Casimir bounds for a Heisenberg magnet on an infinite decorated chain of four sites per cell

Site i has spin sᵢ and spin vector Sᵢ (ħ = 1). H is the sum of h over all shifts of the site numbers by multiples of 4. Enclose the ground-state energy per cell, e₀, for
  (a) h = S₁·S₂ + S₂·S₄ + S₂·S₇ + S₃·S₄, with spin 1/2 on sites 1 and 4; 5/2 on sites 2 and 3
  (b) h = 4S₁·S₂ + 3S₂·S₄ + 4S₂·S₇ + 5S₃·S₄, with spin 3/2 on sites 1 and 4; 1/2 on sites 2 and 3
  (c) h = 3S₁·S₂ + 2S₂·S₄ + S₂·S₇ + S₃·S₄, with all spins 1/2
  (d) h = S₁·S₂ + S₂·S₄ + S₂·S₇ + S₃·S₄, with spin 5/2 on sites 1, 2 and 3; 1/2 on site 4

Bounds are rounded outwards (lower ones down, upper ones up). Percentages come from the rounded numbers as printed.

(a) Giving each term its own lowest eigenvalue, e₀ ≥ −14. Larger blocks can do better, and the addition of angular momenta solves some of them. Translates of a term count as the same term.

If the spins of two groups of sites add up to p ≥ q, the scalar product of their spin vectors is at least −q(p + 1). Allowing stars (a site with some of its neighbours), write h as the sum of the left sides in
  S₃·S₄ ≥ −(1/2)·(7/2) = −7/4
  S₂·(S₁ + S₄ + S₇) ≥ −(5/2)·(9/2) = −45/4
So e₀ ≥ −13.

For an upper bound, take the state, repeated every four sites, with
  S₁ + S₇ (spin 3) and S₂ + S₈ (spin 3) coupled to spin 0, with scalar product −12
In a group of sites at its largest spin p, Sᵢ acts as sᵢ/p times the group's spin, and an inner bond gives sᵢsⱼ. A bond between separate factors of the state gives ⟨Sᵢᶻ⟩⟨Sⱼᶻ⟩. This gives ⟨h⟩ = −5/3 − 25/3 − 5/3 = −35/3 ≤ −11.6666.

Hence −13 ≤ e₀ ≤ −11.6666, a gap of 11% of the trial energy's depth below the spectrum's mean (at 0).

(b) Term by term, e₀ ≥ −18.

Allowing stars, write h as the sum of the left sides in
  5S₃·S₄ ≥ −5·(1/2)·(5/2) = −25/4
  S₂·(S₁ + S₇) ≥ −(1/2)·3 = −3/2
  3S₂·(S₁ + S₄ + S₇) ≥ −3·(1/2)·(9/2) = −27/4
The shared terms add up: 1 + 3 = 4 for S₁·S₂, S₂·S₇. So e₀ ≥ −29/2 = −14.5.

For an upper bound, take the state, repeated every eight sites, with
  S₁ and S₂ coupled to spin 1 up, with scalar product −5/4 and ⟨S₁ᶻ⟩ = 5/4, ⟨S₂ᶻ⟩ = −1/4
  S₄ and S₃ coupled to spin 1 up, with scalar product −5/4 and ⟨S₃ᶻ⟩ = −1/4, ⟨S₄ᶻ⟩ = 5/4
  S₆ and S₅ coupled to spin 1 down, with scalar product −5/4 and ⟨S₅ᶻ⟩ = −5/4, ⟨S₆ᶻ⟩ = 1/4
  S₇ and S₈ coupled to spin 1 down, with scalar product −5/4 and ⟨S₇ᶻ⟩ = 1/4, ⟨S₈ᶻ⟩ = −5/4
The moments follow from a rule: if spins p and q are coupled to total spin S with Sᶻ = S, the first has the mean z component [S(S+1) + p(p+1) − q(q+1)]/(2S + 2). Two cells give e₀ ≤ [4·(−5/4) + 3·(−1/4)·(5/4) + 4·(−1/4)·(1/4) + 5·(−5/4) + 4·(−5/4) + 3·(1/4)·(−5/4) + 4·(1/4)·(−1/4) + 5·(−5/4)]/2 = −199/16 = −12.4375.

Hence −14.5 ≤ e₀ ≤ −12.4375, a gap of 17% of the trial energy's depth below the spectrum's mean (at 0).

(c) Term by term, e₀ ≥ −21/4.

Allowing stars, write h as the sum of the left sides in
  S₁·S₂ ≥ −(1/2)·(3/2) = −3/4
  S₃·S₄ ≥ −3/4
  S₂·(S₁ + S₄) ≥ −(1/2)·2 = −1
  S₂·(S₁ + S₄ + S₇) ≥ −(1/2)·(5/2) = −5/4
Here 1 + 1 + 1 = 3 for S₁·S₂; 1 + 1 = 2 for S₂·S₄. So e₀ ≥ −15/4 = −3.75.

For an upper bound, take the state, repeated every four sites, with
  the singlets S₁·S₂ = S₃·S₄ = −3/4
This gives ⟨h⟩ = 3·(−3/4) − 3/4 = −3.

Hence −3.75 ≤ e₀ ≤ −3, a gap of 25% of the trial energy's depth below the spectrum's mean (at 0). A ring of 12 sites gives −3.286 (uncertified).

(d) Term by term, e₀ ≥ −21.

Allowing stars, write h as the sum of the left sides in
  S₃·S₄ ≥ −(1/2)·(7/2) = −7/4
  S₂·(S₁ + S₄ + S₇) ≥ −(5/2)·(13/2) = −65/4
So e₀ ≥ −18.

For an upper bound, take the state, repeated every eight sites, with
  S₁ + S₇ (spin 5) and S₂ coupled to spin 5/2 up, with scalar product −15 and ⟨S₁ᶻ⟩ = ⟨S₇ᶻ⟩ = 15/7, ⟨S₂ᶻ⟩ = −25/14
  S₅ + S₁₁ (spin 5) and S₆ + S₁₂ (spin 3) coupled to spin 2 down, with scalar product −18 and ⟨S₅ᶻ⟩ = ⟨S₁₁ᶻ⟩ = −2, ⟨S₆ᶻ⟩ = 5/3, ⟨S₁₂ᶻ⟩ = 1/3
  S₈ᶻ = −1/2
Two cells give e₀ ≤ [−15/2 + (−25/14)·(1/3) − 15/2 − 3/2 − 15/2 + (5/3)·(−1/2) − 15/2 + (15/7)·(−1/2)]/2 = −17.

Hence −18 ≤ e₀ ≤ −17, a gap of 5.9% of the trial energy's depth below the spectrum's mean (at 0).